Density-matrix bounds for H₂PBH⁻ as the B–P bond stretches, (6e, 6o)

The model geometry is planar Cs, with these bond lengths in Å: B–P 1.81; B–H1 1.23; P–H2 1.42; P–H3 1.47. Angles: H2–P–B 121°, H3–P–B 142°, H1–B–P 107°. Dihedral: H2–P–B–H1 180°. From there B–P is set to r = 1.81, 2.2, 2.6, 3.1, 3.6 and 4.5 Å, the pieces moving rigidly. At each point H is the Coulomb Hamiltonian of 6 electrons in the 6 natural orbitals of a ¹A′ CASSCF/cc-pVDZ solution, with 9 inner orbitals (7 a′, 2 a″) kept full. This finite model is defined by its integrals in double precision, and its lower bounds say nothing about the continuum.

Orbitals at 1.81 Å (Cs labels; main atomic weights):
1 (a′): σ(B–P); P 3p 32%, P 3s 25%, B 2p 18%
2 (a′): σ(P–H2); H2 1s 51%, P 3p 39%
3 (a′): on B; B 2p 47%, B 2s 38%
4 (a″): π*(B–P); B 2p 79%, P 3p 11%, non-valence 10%
5 (a′): σ*(B–P, P–H); B 2p 31%, P 3p 27%, H3 1s 13%, non-valence 15%
6 (a′): σ*(P–H2); H2 1s 41%, P 3p 23%, P 3s 20%

E(r) is H's lowest singlet eigenvalue, in millihartree (mEh) from −367.044 hartree. The correlation energy will mean its depth below the restricted Hartree–Fock solution of H that is reached from Φ, the closed-shell determinant of these orbitals with most weight in that state. How do the lower bounds hold up along this path, and do MP2 or coupled cluster fall below them?

Energy bounds are rounded outwards (lower ones down, upper ones up), and MP2, CCSD and CCSD(T) energies towards E. The bounds' gaps, and the percentages that follow, come from the printed numbers, and are rounded up where marked ≤.

⟨H⟩ is linear in the one- and two-electron density matrices (the moments), so its minimum under conditions that every state obeys is a lower bound, here certified in interval arithmetic. The minimizing moments are called the optimum. With annihilators a, occupations n = a†a and their total N, ⟨B†B⟩ ≥ 0 for any linear combination B of monomials aa (D), a†a† (Q) or a†a (G). For aaa (T1) or a†aa (T2), the three-electron terms cancel in ⟨B†B + BB†⟩ ≥ 0. The moments are spin-invariant, and obey the sum rules ⟨X(N − 6)⟩ = ⟨XS_z⟩ = 0 for X = 1 or a†a.

Full CI gives the trial state Ψ (¹A′), which is numerically exact, so the gaps below are the lower bounds' own slack.
r | natural occupations | weight of Φ | correlation energy | E ≤
1.81 Å | 1.99 1.98 1.93 0.04 0.04 0.02 | 0.95 | 39.5 | −39.585
2.2 Å | 1.99 1.98 1.91 0.07 0.03 0.02 | 0.94 | 44.0 | −30.947
2.6 Å | 2.00 1.98 1.89 0.08 0.04 0.02 | 0.93 | 47.6 | −12.922
3.1 Å | 2.00 1.98 1.87 0.08 0.05 0.02 | 0.92 | 51.1 | −0.696
3.6 Å | 2.00 1.98 1.86 0.08 0.06 0.02 | 0.92 | 53.0 | 5.476
4.5 Å | 2.00 1.98 1.85 0.08 0.07 0.02 | 0.92 | 54.0 | 10.667

Lower bounds, with each gap as a share of the correlation energy:
r | DQ | DQG | DQG+T1 | DQG+T1+T2
1.81 Å | −62.0 (57%) | −41.234 (4.2%) | −39.811 (0.57%) | −39.592 (0.018%)
2.2 Å | −74.4 (99%) | −33.60 (6.0%) | −31.236 (0.66%) | −30.958 (0.025%)
2.6 Å | −186.6 (365%) | −15.34 (5.1%) | −13.135 (0.45%) | −12.929 (0.015%)
3.1 Å | −311 (607%) | −2.012 (2.6%) | −0.806 (0.22%) | −0.700 (0.0078%)
3.6 Å | −390 (746%) | 4.771 (1.3%) | 5.431 (0.085%) | 5.474 (≤ 0.0038%)
4.5 Å | −517 (977%) | 10.201 (0.86%) | 10.656 (0.020%) | 10.666 (≤ 0.0019%)
mean seconds | 0.06 | 0.1 | 0.2 | 1

Next is the DQG optimum, uncertified. An eigenvalue is the least value of a condition's mean square over B with coefficients of norm 1 (– if above −10⁻⁵).
r | DQG gap | largest difference from Ψ's occupations | T1 eigenvalue | T2 eigenvalue | gap closed by T1
1.81 Å | 1.649 | 0.0029 | −0.0026 | −0.0046 | 86%
2.2 Å | 2.653 | 0.0063 | −0.0049 | −0.0081 | 89%
2.6 Å | 2.418 | 0.0057 | −0.0050 | −0.0085 | 91%
3.1 Å | 1.316 | 0.0051 | −0.0044 | −0.010 | 92%
3.6 Å | 0.705 | 0.0044 | −0.0034 | −0.0097 | 94%
4.5 Å | 0.466 | 0.0051 | −0.0042 | −0.013 | 98%

At 1.81 Å, Ψ has the leading weights |222000⟩ 0.952, |220200⟩ 0.019, |220020⟩ 0.014 (digits are occupations of that point's natural orbitals, in order). The DQG optimum violates T1, for example on orbitals 3 [on B], 4 [π*(B–P)] and 5 [σ*(B–P, P–H)]. Take B₁ = a₅↑a₄↓a₄↑ and B₂ = a₅↑a₃↓a₃↑ (braces are anticommutators).
rounded mean of | Ψ | DQG
{B₁†, B₁} = n₄↑n₄↓n₅↑ + (1−n₄↑)(1−n₄↓)(1−n₅↑) = 1 − n₄↑ − n₄↓ − n₅↑ + n₄↑n₄↓ + n₄↑n₅↑ + n₄↓n₅↑ | 0.9620 | 0.9629
{B₂†, B₂} = n₃↑n₃↓n₅↑ + (1−n₃↑)(1−n₃↓)(1−n₅↑) | 0.0204 | 0.0193
{B₁†, B₂} = [n₅↑ + (1−n₅↑)]a†₄↑a†₄↓a₃↓a₃↑ = a†₄↑a†₄↓a₃↓a₃↑ | −0.1351 | −0.1393
In the last column the cross term's size exceeds the Cauchy–Schwarz limit √(0.9629×0.0193) = 0.1363. For B = B₁ + 7B₂, ⟨B†B + BB†⟩ = 0.9629 + 49×0.0193 − 14×0.1393 = −0.0416, against 0.0702 in Ψ. Alone, this 2×2 block gives E ≥ −41.196, closing 2.3% of the gap.

That optimum also violates T2, for example on orbitals 2 [σ(P–H2)], 5 [σ*(B–P, P–H)] and 6 [σ*(P–H2)]. Take B₁ = a†₅↓a₆↑a₂↓ and B₂ = a†₅↓a₅↑a₂↓.
rounded mean of | Ψ | DQG
{B₁†, B₁} = n₂↓(1−n₅↓)n₆↑ + (1−n₂↓)n₅↓(1−n₆↑) = n₅↓ − n₂↓n₅↓ + n₂↓n₆↑ − n₅↓n₆↑ | 0.0006 | 0.0008
{B₂†, B₂} = n₂↓n₅↑(1−n₅↓) + (1−n₂↓)(1−n₅↑)n₅↓ | 0.0006 | 0.0003
{B₁†, B₂} = [n₂↓(1−n₅↓) − (1−n₂↓)n₅↓]a†₆↑a₅↑ = (n₂↓ − n₅↓)a†₆↑a₅↑ | 0.0003 | 0.0012
In the last column the cross term's size exceeds the Cauchy–Schwarz limit √(0.0008×0.0003) = 0.0005. For B = B₁ − B₂, ⟨B†B + BB†⟩ = 0.0008 + 0.0003 − 2×0.0012 = −0.0013, against 0.0006 in Ψ. Alone, this 2×2 block gives E ≥ −41.200, closing 2.1% of the gap.

At 2.2 Å, where the DQG gap is largest in mEh, Ψ has the leading weights |222000⟩ 0.940, |220200⟩ 0.031, |220020⟩ 0.013. The DQG optimum violates T1, for example on orbitals 3 [on B], 4 [B 2pπ] and 5 [σ*(B–P)]. For B = a₅↑a₄↑a₃↓, {B†, B} = n₃↓n₄↑n₅↑ + (1−n₃↓)(1−n₄↑)(1−n₅↑) = 1 − n₃↓ − n₄↑ − n₅↑ + n₃↓n₄↑ + n₃↓n₅↑ + n₄↑n₅↑ has the mean 0.0002 in Ψ, but −0.0012 in that optimum. Alone, this inequality gives E ≥ −33.37, closing 8.7% of the gap.

That optimum also violates T2, for example on orbitals 2 [σ(P–H2)], 3 [on B] and 6 [σ*(P–H2)]. For B = a†₃↓a₆↑a₂↑, {B†, B} = n₂↑(1−n₃↓)n₆↑ + (1−n₂↑)n₃↓(1−n₆↑) = n₃↓ − n₂↑n₃↓ + n₂↑n₆↑ − n₃↓n₆↑ has the mean 0.0007 in Ψ, but −0.0006 in that optimum. Alone, this inequality gains next to nothing.

At 4.5 Å, Ψ has the leading weights |222000⟩ 0.917, |220200⟩ 0.038, |220020⟩ 0.035. The DQG optimum violates T1, for example on orbitals 3 [on B], 4 [B 2pπ] and 5 [B 2p]. Take B₁ = a₅↓a₅↑a₄↑ and B₂ = a₄↑a₃↓a₃↑.
rounded mean of | Ψ | DQG
{B₁†, B₁} = n₄↑n₅↑n₅↓ + (1−n₄↑)(1−n₅↑)(1−n₅↓) = 1 − n₄↑ − n₅↑ − n₅↓ + n₄↑n₅↑ + n₄↑n₅↓ + n₅↑n₅↓ | 0.927 | 0.927
{B₂†, B₂} = n₃↑n₃↓n₄↑ + (1−n₃↑)(1−n₃↓)(1−n₄↑) | 0.035 | 0.032
{B₁†, B₂} = [n₄↑ + (1−n₄↑)]a†₅↑a†₅↓a₃↓a₃↑ = a†₅↑a†₅↓a₃↓a₃↑ | −0.180 | −0.181
In the last column the cross term's size exceeds the Cauchy–Schwarz limit √(0.927×0.032) = 0.172. For B = B₁ + 5B₂, ⟨B†B + BB†⟩ = 0.927 + 25×0.032 − 10×0.181 = −0.083, against 0.002 in Ψ. Alone, this 2×2 block, the better of two tried, gives E ≥ 10.369, closing 36% of the gap.

MP2, CCSD (iterated from the CISD amplitudes) and CCSD(T) are floating-point values for the same H, on the restricted Hartree–Fock solution that Φ relaxes to. A ? means that the printed bounds do not decide. Unmarked values lie above E.
r | HOMO–LUMO gap (hartree) | MP2 | CCSD | CCSD(T)
1.81 Å | 0.53 | −23.8 | −39.511 | −39.553
2.2 Å | 0.51 | −12.0 | −30.839 | −30.897
2.6 Å | 0.51 | 8.8 | −12.844 | −12.893
3.1 Å | 0.51 | 23.9 | −0.664 | −0.688
3.6 Å | 0.50 | 31.5 | 5.489 | 5.479
4.5 Å | 0.46 | 37.6 | 10.669 | 10.667 ?
None of the values shown falls below a lower bound.

One point's lower bound and another's upper bound enclose E(4.5 Å) − E(1.81 Å), which the trial energies put at 50.252.
conditions | at least | at most | width over that
DQG | 10.201 − (−39.585) = 49.786 | 10.667 − (−41.234) = 51.901 | 4.2%
DQG+T1 | 10.656 − (−39.585) = 50.241 | 10.667 − (−39.811) = 50.478 | 0.47%
DQG+T1+T2 | 10.666 − (−39.585) = 50.251 | 10.667 − (−39.592) = 50.259 | 0.016%
DQG proves that 1.81 Å is the lowest of these points in this orbital space, whereas DQ cannot rule out 2.2 Å, 2.6 Å, 3.1 Å, 3.6 Å or 4.5 Å.